Local-energy lower bounds in the ¹Pᵉ sector of charges −1, −1, +2 with masses 1, 1, 3

Particles 1, 2 and 3 have charges −1, −1, +2 and masses 1, 1, 3, and move in continuous space. The first two are identical, with spin ½. With ħ = 1,
H = p₁²/2 + p₂²/2 + p₃²/6 − 2/r₁ − 2/r₂ + 1/r₁₂,
where r₁ and r₂ are measured from particle 3 and p₃ = −p₁ − p₂.
The ¹Pᵉ sector has L = 1, even parity and symmetry in the positions of 1 and 2. It has no s orbitals, so its continuum starts at E∞ = −0.375, the 2p energy of the pair (1, 3), whose reduced mass is 0.75. Bound the bottom E₁ of its spectrum from below without knowing any higher level, with gaps relative to the binding energy B = E∞ − E₁.

Bounds and the final range are rounded outwards (lower ends down, upper ends up). Gaps come from the printed numbers.

Barta's inequality. Every function of the sector with L_z = 1 is A times a function of r₁, r₂, r₁₂, with wⱼ = xⱼ + iyⱼ and A = w₁z₂ − z₁w₂. Exchange symmetry forces a node on r₁ = r₂. Take φ = N exp(−S) with N = A(r₂² − r₁²), which needn't be normalizable. Writing ψ = φf gives ⟨H⟩ = ∫ |φ|² Σᵢ|∇ᵢf|²/(2mᵢ) + ⟨Hφ/φ⟩, so E₁ is at least the infimum of the local energy Hφ/φ = V + Σᵢ(ΔᵢS − |∇ᵢS|² + 2∇ᵢS·∇ᵢN/N)/(2mᵢ), as the kinetic energy annihilates N. The poles of the potential V cancel if S's slope in each distance is exactly that pair's reduced mass times its attraction, divided by 1 plus the order of N's zero where that pair meets, here 0.75 × 2/2 and −0.5 × 1/3. That gives S₀ = 0.75r₁ + 0.75r₂ − (1/6)r₁₂ and, with θᵢ the angle at particle i,
Hφ/φ = −7/9 + 0.125 cos θ₁ + 0.125 cos θ₂ − 0.1875 cos θ₃ + (2 + 0.5 cos θ₃)/(r₁ + r₂),
whose last term is positive and vanishes far out. The rest is least on a straight line, since a stationary triangle would need all three cosines' coefficients to share a strict sign. With particle 1, 2 or 3 in the middle it is −139/144, −139/144 or −49/144, so E₁ ≥ −139/144. Dropping the repulsion and p₃² gives −13/18, which is better. From above, 142 Hylleraas terms give E₁ ≤ −0.4352946, which sets the scale B ≈ 0.06029.

Cubic corrections. Take S = S₀ + P/(ℓ² + r₁² + r₂²) with ℓ = 10, where the cubic P leaves those slopes unchanged wherever two particles meet. Hφ/φ is concave in P, so the best P solves a convex problem. Its terms were dropped one at a time, always the one least missed on a sample of triangles. The table admits them in the reverse order, and gives the best bound so far:
term added | E₁ ≥ | gap/B
(r₁³ + r₂³) | −0.768 | 5.5
(r₁ + r₂)(r₁r₂ − r₁₂²) | −0.566 | 2.2
r₁₂² | −0.54 | 1.7
r₁₂³ | −0.5283 | 1.5
[r₁r₂(r₁ + r₂ − r₁₂) + r₁₂(r₁² + r₂²)/2] | −0.5064 | 1.2
(r₁² + r₂²) | −0.5055 | 1.2
With all the terms, ℓ = 3 gives −0.5338, ℓ = 6 gives −0.5191, ℓ = 30 gives −0.5311 and ℓ = 70 gives −0.599.

Certificates. Clearing denominators turns Hφ/φ − E into a polynomial of degree 12, and its Bernstein coefficients are checked to be nonnegative on boxes of size and shape that cover all triangles, however large. With P's coefficients rounded, which can cost a little,
P = −0.55(r₁³ + r₂³) proves E₁ ≥ −0.768;
P = −0.24(r₁³ + r₂³) − 0.12(r₁ + r₂)(r₁r₂ − r₁₂²) proves E₁ ≥ −0.57;
P = 0.482r₁₂² − 0.453(r₁³ + r₂³) − 0.116r₁₂³ − 0.226(r₁ + r₂)(r₁r₂ − r₁₂²) + 0.146[r₁r₂(r₁ + r₂ − r₁₂) + r₁₂(r₁² + r₂²)/2] proves E₁ ≥ −0.5076. On a few triangles, the local energy of S₀ compares as follows with that for the last P, whose three parts use the unrounded slopes:
r₁, r₂, r₁₂ | Hφ/φ for S₀ | S's three slopes | V | terms linear in S | quadratic term | Hφ/φ
3, 6, 3 | −0.688 | 0.660, 0.469, −0.0796 | −0.66667 | 0.73961 | −0.56149 | −0.48855
3, 15, 12 | −0.826 | 0.728, 0.247, 0.0417 | −0.7167 | 0.7473 | −0.4350 | −0.4044
3, 15, 18 | −0.257 | 0.796, 0.291, 0.0176 | −0.7444 | 0.7539 | −0.4212 | −0.4117
6, 9, 12 | −0.411 | 0.613, 0.413, 0.0337 | −0.472 | 0.349 | −0.371 | −0.494
9, 12, 15 | −0.508 | 0.544, 0.365, 0.0770 | −0.322 | 0.209 | −0.340 | −0.453
18, 24, 30 | −0.555 | 0.531, 0.315, 0.121 | −0.161 | 0.093 | −0.338 | −0.406

What holds the cubic bound down at ℓ = 10. The dual optimum (uncertified) is a distribution over the triangles where Hφ/φ is least, here with r₁ ≤ r₂. Each row merges nearby triangles and shows the heaviest:
weight | r₁, r₂, r₁₂
45% | 7.1, 7.3, 12.6
25% | 1.69, 6.26, 4.57 (flat)
20% | infinitely large, as ≈ 0 : 1.00 : 1.00 (flat)
10% | 87, 328, 386
< 1% | all others

Higher degrees. Take S = S₀ + P/(ℓ² + r₁² + r₂²)ⁿ, with P of degree 2n + 1 and ℓ from a coarse scan:
n | coefficients | ℓ | E₁ ≥ | gap/B | seconds
1 | 6 | 10 | −0.5055 | 1.2 | 0.4
2 | 23 | 20 | −0.43918 | 0.064 | 2
3 | 55 | 10 | −0.436145 | 0.014 | 10
4 | 106 | 10 | −0.4353759 | 0.0013 | 50
So −0.4353759 ≤ E₁ ≤ −0.4352946. The binding energy lies between 0.0602946 and 0.0603759.